Delsarte–Yudin bounds for 43 particles on the sphere S⁶ with the attractive–repulsive power law r³ − 5r

N = 43 classical particles lie on the unit sphere in ℝ⁷, and r is the chord between two. The energy E sums r³ − 5r over all 903 pairs, and E₀ is its minimum. Particles may coincide.

Bounds are rounded outwards (lower ones down, upper ones up). Gaps and the slack on the trial come from the printed bounds, and shares of the slack are rounded so that they add up.

Write r³ − 5r as f(t), with t = x·y = 1 − r²/2. The zonal polynomials of S⁶ are P₁ = t, P₂ = (7t² − 1)/6, P₃ = (3t³ − t)/2, P₄ = (33t⁴ − 18t² + 1)/16, P₅ = (143t⁵ − 110t³ + 15t)/48, … By the addition theorem, each structure factor S_k = 1 + (2/43) Σ_pairs P_k(t) is a sum of squares. For h = Σ c_k P_k,
E = 924.5 c₀ − 21.5 h(1) + Σ_pairs (f − h) + 21.5 Σ_(k≥1) c_k S_k,
so E₀ ≥ 924.5 c₀ − 21.5 h(1) if h ≤ f and c₁, c₂, … ≥ 0. Numerically f = −3.94 − 0.448 P₁ + 1.91 P₂ + 0.625 P₃ + 0.348 P₄ + 0.230 P₅ + 0.165 P₆ + … The negative P₁ term rules out h = f.

Linear programs find h, and interval arithmetic proves h ≤ f. The dual optimum (uncertified) gives a particle w partners at each contact point t, and its first negative S_k shows the least degree worth trying next.
degree | t (w) with w ≥ 0.01 | f(t) | lower bound | next S_k ≤ −0.002 (k ≤ 14) | seconds
1 | 0.167 (42) | −4.303 | −3886 | S₂ = −4.6 | 0.02
2 | 0.35 (42) | −4.219 | −3810 | S₃ = −3.6 | 0.04
3 | 0.096 (28.4), 0.6 (13.6) | −4.292, −3.757 | −3719.6 | S₆ = −0.045 | 0.05
6 | 0.083 (27.5), 0.585 (14.5) | −4.288, −3.799 | −3719.6 | – | 0.04

The best of 300 descents has, numerically, 4 kinds of site (16 + 16 + 10 + 1), with t from −0.517 to 0.565. Its S_k start 10, 0.56, 0.20, 0.35, 0.091, 0.69. Its verified energy gives −3719.6 ≤ E₀ ≤ −3687.0. Random positions average −3560.3, so the correlation energy (the amount that the upper bound saves) is 126.7. Relative to the correlation energy, the gap is 157% at degree 1, 97% at 2, 26% at 3 and 26% at 6.

A short certificate is exactly
h = −4.065 + 1.1 P₂ + 1.22 P₃,
with h ≤ f proved on 13 subintervals. It has h(1) = −1.745 against f(1) = 0, so E₀ ≥ −3720.6. Its slack on the trial is 33.6. From unrounded values, the S_k supply 55.1% of that, including S₂ (39.3%) and S₃ (15.8%). The table shares out the rest, assigning the trial's pairs to the nearest local minimum of f − h.
t | P₂, P₃ | f | h | pairs | share of slack
0.1 | −0.155, −0.049 | −4.293 | −4.295 | 487 | 41.1%
0.6 | 0.253, 0.024 | −3.757 | −3.757 | 416 | 3.8%

The same h gives E₀ ≥ −2.0325N² + 0.8725N for every N.
N | lower | upper
41 | −3380.9 | −3350.1
42 | −3548.7 | −3516.6
43 | −3720.6 | −3687.0
44 | −3896.6 | −3861.5
45 | −4076.6 | −4039.8